Casimir inequalities for a spin-(1, ½, ½, 1) Heisenberg strip with four sites, one triangle and one pendant spin per cell

Each cell n ∈ ℤ has spins aₙ, bₙ, cₙ and dₙ of lengths 1, ½, ½ and 1 (ħ = 1), and

H = Σₙ [aₙ·bₙ + aₙ·cₙ + bₙ·cₙ + cₙ·dₙ + cₙ·cₙ₊₁].

Bound the ground-state energy per cell, e, in exact rationals by adding angular momenta.

Bounds and percentage ranges are rounded outwards (lower ends down, upper ends up), but a fraction's decimal after ≈ is rounded to the nearest. The gap and percentages come from the printed bounds.

Averaged over n, let x = ⟨aₙ·bₙ⟩, y = ⟨aₙ·cₙ⟩, z = ⟨bₙ·cₙ⟩, u = ⟨cₙ·dₙ⟩ and v = ⟨cₙ·cₙ₊₁⟩, so that e = x + y + z + u + v. A block here is two groups of spins, with one coupling inside each and one between them. The pairs in a group of total length A add up to [A(A + 1) − Σs(s + 1)]/2, and groups of lengths A ≥ B have a scalar product in [−B(A + 1), AB]. A block's lowest level is a linear inequality on the means, and a linear program combines these.

Single bonds give x ≥ −1, y ≥ −1, z ≥ −3/4, u ≥ −1 and v ≥ −3/4, so e ≥ −1 − 1 − 3/4 − 1 − 3/4 = −9/2 = −4.5.

Blocks of three spins:
- With a₁ + c₁ of length ½ or 3/2, 3 b₁·(a₁ + c₁) + a₁·c₁ is at least −9/4 − 1 = −13/4 or −15/4 + 1/2 = −13/4, so 3x + y + 3z ≥ −13/4 (the last optimum had −25/4).
- c₁·(a₁ + d₁) ≥ −½×(2 + 1), so y + u ≥ −3/2 (was −2).
- c₂·(c₁ + a₂) ≥ −½×(3/2 + 1), so y + v ≥ −5/4 (was −7/4).
- c₁·(d₁ + c₂) ≥ −½×(3/2 + 1), so u + v ≥ −5/4 (was −7/4).
Then e = (1/3)(3x + y + 3z) + (1/3)(y + u) + (1/3)(y + v) + (2/3)(u + v) ≥ −13/12 − 1/2 − 5/12 − 5/6 = −17/6 ≈ −2.8333. An optimal point is x = −1, y = −3/4, z = 1/6, u = −3/4, v = −1/2.

Blocks of four spins:
- c₂·(c₁ + a₂ + d₂) ≥ −½×(5/2 + 1), so y + u + v ≥ −7/4 (was −2).
- c₂·(c₁ + d₂ + c₃) ≥ −½×(2 + 1), so u + 2v ≥ −3/2 (was −7/4).
Then e = (1/3)(3x + y + 3z) + (1/3)(y + u) + (1/3)(y + u + v) + (1/3)(u + 2v) ≥ −13/12 − 1/2 − 7/12 − 1/2 = −8/3 ≈ −2.6667. An optimal point is x = −5/6, y = −1/2, z = −1/12, u = −1, v = −1/4. Such blocks of five or six gain nothing in x, y, z, u and v alone.

Bring in the uncoupled p = ⟨bₙ·dₙ⟩ and q = ⟨aₙ·dₙ⟩, which must cancel in the end:
- With a₁ + b₁ + d₁ of length ½, 3/2 or 5/2, 3 c₁·(a₁ + b₁ + d₁) + a₁·b₁ + a₁·d₁ + b₁·d₁ is at least −9/4 − 2 = −17/4, −15/4 − 1/2 = −17/4 or −21/4 + 2 = −13/4, so x + 3y + 3z + 3u + p + q ≥ −17/4.
- With a₁ + b₁ of length ½ or 3/2, −3 d₁·(a₁ + b₁) + 2 a₁·b₁ is at least −3/2 − 2 = −7/2 or −9/2 + 1 = −7/2, so 2x − 3p − 3q ≥ −7/2.
- c₂·(c₁ + a₂ + d₂ + c₃) ≥ −½×(3 + 1), so y + u + 2v ≥ −2.
Then e = (2/9)x + (1/6)(3x + y + 3z) + (1/6)(x + 3y + 3z + 3u + p + q) + (1/18)(2x − 3p − 3q) + (1/3)(y + u + 2v) + (1/6)(u + 2v) ≥ −2/9 − 13/24 − 17/24 − 7/36 − 2/3 − 1/4 = −31/12 ≈ −2.5833. An optimal point is x = −1, y = −1/2, z = 1/12, u = −5/6, v = −1/3, p = −1/6, q = 2/3.

All two-group blocks of up to six among nine consecutive spins (ordered a₁, b₁, c₁, d₁, a₂, …), with 26 unknowns, give e ≥ −5/2 = −2.5 from 5 inequalities, a separate certificate that is not printed. The uncoupled p and q were picked with hindsight, by trying subsets of the means in this program's certificate.

From above, take products of blocks in which two groups at full length are coupled to their least total spin. The projection theorem gives the moments, and a bond between blocks has their product. Periods of 1 and 2 cells were searched.
- Single spins, repeated every two cells: point a₁, d₁, b₂, c₂ up and b₁, c₁, a₂, d₂ down. Then x = −1/2, y = −1/2, z = 1/4, u = −1/2 and v = −1/4, so e ≤ −3/2 = −1.5.
- Pairs, repeated every two cells: couple a₁ with b₁ to total spin ½, pointing up, so that ⟨a₁·b₁⟩ = −1, ⟨aᶻ₁⟩ = 2/3 and ⟨bᶻ₁⟩ = −1/6; likewise d₁ with c₁, pointing up; likewise a₂ with b₂, pointing down; likewise d₂ with c₂, pointing down. Then x = −1, y = −1/9, z = 1/36, u = −1 and v = −1/36, so e ≤ −19/9 ≈ −2.1111.
- Up to five spins: nothing lower was found.

Numerically, weighted clusters of 10 spins certify e ≥ −2.437 (0.5 s for the best cluster tried), and a matrix-product state of bond dimension 32 certifies e ≤ −2.404 (3 s). The gap between the rational bounds −5/2 (from all two-group blocks) and −19/9 is 0.389, about 16% of |e| ≈ 2.404. By the numerical bounds, the rational lower bound's own error is 16 to 25% of that gap.

The matrix-product state has x = −1.000, y = −0.527, z = 0.132, u = −0.790, v = −0.219, p = −0.167 and q = 0.667 (uncertified). Its excess over −31/12 is the sum of each inequality's slack times its multiplier:

inequality | slack | multiplier | product
x ≥ −1 | 0.000 | 2/9 | 0.000
3x + y + 3z ≥ −13/4 | 0.119 | 1/6 | 0.020
x + 3y + 3z + 3u + p + q ≥ −17/4 | 0.195 | 1/6 | 0.033
2x − 3p − 3q ≥ −7/2 | 0.000 | 1/18 | 0.000
y + u + 2v ≥ −2 | 0.245 | 1/3 | 0.082
u + 2v ≥ −3/2 | 0.272 | 1/6 | 0.045

These products, from the rounded means, add up to 0.180.

With coupling J on the v bonds, e = x + y + z + u + Jv. Keep to coupled pairs. Other blocks then matter too:
- c₂·(c₁ + c₃) ≥ −½×(1 + 1), so v ≥ −1/2.

J | optimal x, y, z, u, v | e ≥
0 to 2 | −1, −1/2, 1/12, −1, −1/4 | −29/12 − (1/4)J
2 to 4 | −1, −1/2, 1/12, −1/2, −1/2 | −23/12 − (1/2)J